Weighted cluster bounds for the Hubbard model on the Tasaki square lattice at n = 2/3

Spin-½ electrons move on an infinite two-dimensional lattice with sites A, B and C in each cell. Each cell's bonds, with the far end's cell offset in brackets, are of two types:
  α (base): A–A(1,0), A–A(0,1), with t = 1
  β (teeth): A–B, A–C, B–A(1,0), C–A(0,1), with t = 1.4
Coordination numbers are 8 for A, and 2 for B and C.

  H = −Σ_bonds t T_ij + Σ_sites U d_i,

with T_ij = Σ_σ (c†_iσ c_jσ + h.c.), n_i = n_i↑ + n_i↓ and d_i = n_i↑ n_i↓. Here U = 3. There are n = 2/3 electrons per site, or 2 per cell, and e is the ground-state energy per site. How well do clusters of 2 to 8 sites, and stars, bound e from below?

Bounds are rounded outwards (lower ones down, upper ones up), and levels are rounded down unless marked “about”; a tiny safety margin can shift even round values. Unless stated otherwise, gaps and percentages come from the printed numbers.

Single bonds. Sharing each site's terms equally among its bonds writes H − μ Σ n_i, with μ = −4.2, as a sum of two-site operators h.
  α, 2 per cell (1 = A, 2 = A): h = −T_12 + 0.375(d_1 + d_2) + 0.525(n_1 + n_2). Its covalent and even ionic singlets form [[1.05, −2], [−2, 1.425]]. With N = 0 to 4 electrons the lowest levels are 0, −0.475, 1.2375 − 0.0625√1033 ≥ −0.7713, 0.95 and 2.85.
  β, 4 per cell (1 = A, 2 = B): h = −1.4 T_12 + 0.375 d_1 + 1.5 d_2 + 0.525 n_1 + 2.1 n_2. Its covalent and two ionic singlets form [[2.625, −1.4√2, −1.4√2], [−1.4√2, 1.425, 0], [−1.4√2, 0, 5.7]]. The levels are 0, 1.3125 − 0.0875√337 ≥ −0.2938, −0.3004, 4.875 − 0.05√1513 ≥ 2.9301 and 7.125.
A cell has ⟨Σ n_i⟩ = 2, so e ≥ [2 × (−0.7713) + 4 × (−0.3004) − 4.2 × 2]/3 ≥ −3.7148.

Stars. Give each site its own terms and half of each of its bonds. Its neighbours then enter through a single orbital 2, with hopping ½√(Σt²).
  A: Σt² = 4 × 1² + 4 × 1.4², so h = −√2.96 T_12 + 3 d_1, with lowest levels 0, −0.2√74 ≥ −1.7205, −2.9782, 1.5 − 0.1√521 ≥ −0.7826 and 3 for N = 0 to 4.
  B and C: Σt² = 2 × 1.4², so h = −√0.98 T_12 + 3 d_1, with lowest levels 0, −0.7√2 ≥ −0.9900, −1.6277, 1.5 − 0.1√323 ≥ −0.2973 and 3 for N = 0 to 4.
So e ≥ [−2.9782 + 2 × (−1.6277)]/3 ≥ −2.0779.

Upper bounds come from trial states. Uncorrelated sites, filled at random so as to minimize just the on-site terms, have energy 0. A Hartree–Fock state in a doubled cell (local spins up to 0.18, hardly any net spin, densities that differ by up to 0.15 on equivalent sites) gives e ≤ −1.5853. Separate strips holding 5/6 of the bonds, in matrix-product states of bond dimension 50, give e ≤ −1.4745. A gap is the distance from a lower bound to −1.5853, relative to the energy 1.5853 gained over the uncorrelated sites.

Anderson's clusters. Averaging a ground state over the lattice's symmetries keeps its energy and gives equivalent terms equal means. The equivalent sites are B ~ C. So if a cluster operator h has the same total coefficient, for each type of term, as one cell of H − μ Σ n_i, then 3e − 2μ = ⟨h⟩, which is at least the lowest level λ of h over all sectors of particle number and Sᶻ. Each bound has its own best μ, and a cluster's means refer to a mixture of the lowest states of h with the right density. The table gives the lower bound on e when each total is shared equally, and when the shares are optimized. Sites are named by position, so B10 is site B of cell (1,0).
row | sites | shape | bonds | largest sector | equal weights | optimized | gap | seconds
(a) | A00 B00 A10 | triangle | 1α 2β | 9 | −3.0919 | −3.0919 | 95% | <0.1
(b) | A00 B00 C00 A01 | triangle, one dangling site | 1α 3β | 36 | −2.6605 | −2.5081 | 58% | 0.1
(c) | A00 B00 C00 A01 A10 | two triangles | 2α 4β | 100 | −2.5794 | −2.4126 | 52% | 0.1
(d) | A00 B00 A01 B01 A10 A11 | two triangles, 4-ring | 4α 4β | 400 | −2.6673 | −2.4063 | 52% | 0.3
(e) | A01 B01 A10 C10 A11 B11 | two triangles, one dangling site | 2α 5β | 400 | −2.4020 | −2.0616 | 30% | 0.5
(f) | A00 B00 C00 A01 B01 A10 A11 | three triangles, 4-ring | 4α 6β | 1225 | −2.3324 | −2.2693 | 43% | 1
(g) | A01 B01 A10 C10 A11 B11 A21 | three triangles | 3α 6β | 1225 | −2.3029 | −1.9916 | 26% | 1
(h) | A00 B00 C00 A01 B01 A10 C10 A11 | four triangles, 4-ring | 4α 8β | 4900 | −2.2567 | −2.2567 | 42% | 2
(i) | A01 B01 A10 C10 A11 B11 C11 A12 | three triangles, one dangling site | 3α 7β | 4900 | −2.2346 | −1.7508 | 10% | 13
With equal weights (d) loses to some smaller cluster. Optimized, (e) with 6 sites beats every equal-weight row. At equal size, optimized (e) beats (d), (g) beats (f) and (i) beats (h) despite having fewer bonds.

Number the sites as listed, from 1. Row (b) has bonds α 14, β 12 13 34. Its optimized weights, at μ = 0.33, round to
  h = −2 T_14 − 2.82 T_12 − 2.13 T_13 − 0.65 T_34 + 2.96 d_1 + 0.04 d_4 + 1.7 d_2 + 4.3 d_3 + 0.26 n_1 − 0.59 n_4 + 0.79 n_2 − 1.45 n_3.
With 0, 1, 2, … electrons the lowest levels are about 0.00, −4.43, −8.184, −8.184, −8.185, −7.78, −5.37, 0.34, 7.02. The proved minimum gives e ≥ [−8.1848 + 0.33 × 2]/3 ≥ −2.5083. A separate certificate, not shown, has less rounded coefficients, and its own minimum over all particle numbers gives −2.5081.

Row (d) has bonds α 13 15 36 56, β 12 25 34 46. Its optimized weights, at μ = −1.65, round to
  h = −1.77(T_13 + T_56)/2 − 0.23(T_15 + T_36)/2 − 5.6(T_12 + T_25 + T_34 + T_46)/4 + 3(d_1 + d_3 + d_5 + d_6)/4 + 6(d_2 + d_4)/2 + 1.65(n_1 + n_3 + n_5 + n_6)/4 + 3.3(n_2 + n_4)/2.
The levels are about 0.00, −1.74, −3.33, −3.71, −3.917, −3.920, −3.83, −1.96, 0.09, 3.66, 7.73, 13.21, 18.90. The proved minimum gives e ≥ [−3.9196 − 1.65 × 2]/3 ≥ −2.4066. A separate certificate with less rounded coefficients gives −2.4063.

Row (e) has bonds α 15 35, β 12 25 34 45 56. Its optimized weights, at μ = 0.34, round to
  h = −2(T_15 + T_35)/2 − 0.04(T_12 + T_34)/2 − 3.73(T_25 + T_45)/2 − 1.83 T_56 + 0.01(d_1 + d_3)/2 + 2.99 d_5 + 4.21(d_2 + d_4)/2 + 1.79 d_6 − 0.34 n_5 − 0.47(n_2 + n_4)/2 − 0.21 n_6.
The levels are about 0.00, −3.78, −6.840, −6.856, −6.865, −6.866, −6.850, −6.81, −6.48, −5.08, −3.47, 1.30, 6.96. The proved minimum gives e ≥ [−6.8656 + 0.34 × 2]/3 ≥ −2.0619. A separate certificate with less rounded coefficients gives −2.0616.

Row (g) has bonds α 15 35 57, β 12 25 34 45 56 67. In its certificate, at μ = 0.32, h is the sum over rows of the coefficient times the average of the operators.
operators | equal share | mean at equal shares (uncertified) | optimized coefficient, rounded
T_ij on β bonds, total −5.6:
  T_12, T_34, T_67 | 1/2 | 1.37 | −0.13
  T_25, T_45, T_56 | 1/2 | 0.79 | −5.47
d_i on A, total 3:
  d_1, d_3, d_7 | 3/4 | 0.16 | 0.02
  d_5 | 1/4 | 0.16 | 2.98
n_i on A, total −0.32:
  n_1, n_3, n_7 | 3/4 | 0.90 | 0.05
  n_5 | 1/4 | 0.84 | −0.37
The terms that leave no choice add −2(T_15 + T_35 + T_57)/3 + 6(d_2 + d_4 + d_6)/3 − 0.64(n_2 + n_4 + n_6)/3.
The levels are about 0.00, −3.66, −6.585, −6.605, −6.617, −6.615, −6.613, −6.56, −6.50, −6.40, −6.09, −4.62, −3.08, 1.57, 7.08. The proved minimum gives e ≥ [−6.6167 + 0.32 × 2]/3 ≥ −1.9923. A separate certificate with less rounded coefficients gives −1.9916. Equal weights let ⟨T_12⟩ exceed ⟨T_25⟩ by 0.58, and the optimum brings both to about 1.04.

Reweighting (g) gains 0.3113, or 43% of its gap at equal weights. By the unrounded bounds of separate runs, reweighting only T_ij gives 74% of that gain, only n_i gives under 1% and only d_i gives under 1%. Reweighting all but T_ij gives 2%, all but n_i gives 97% and all but d_i gives 80%.

The gap 0.4063 of (g) splits among the terms of H by the difference of their uncertified means:
term | coefficient per site | mean in the bound | in the best trial state | part of the gap
T_ij on α bonds | −2/3 | 0.429 | 0.377 | 0.035
T_ij on β bonds | −28/15 | 1.043 | 0.890 | 0.286
d_i on A | 1 | 0.165 | 0.180 | 0.015
d_i on B and C | 2 | 0.038 | 0.073 | 0.070

Result: −1.7508 ≤ e ≤ −1.5853, a gap of 10%. The lower bound comes from row (i), by a separate certificate that is not shown.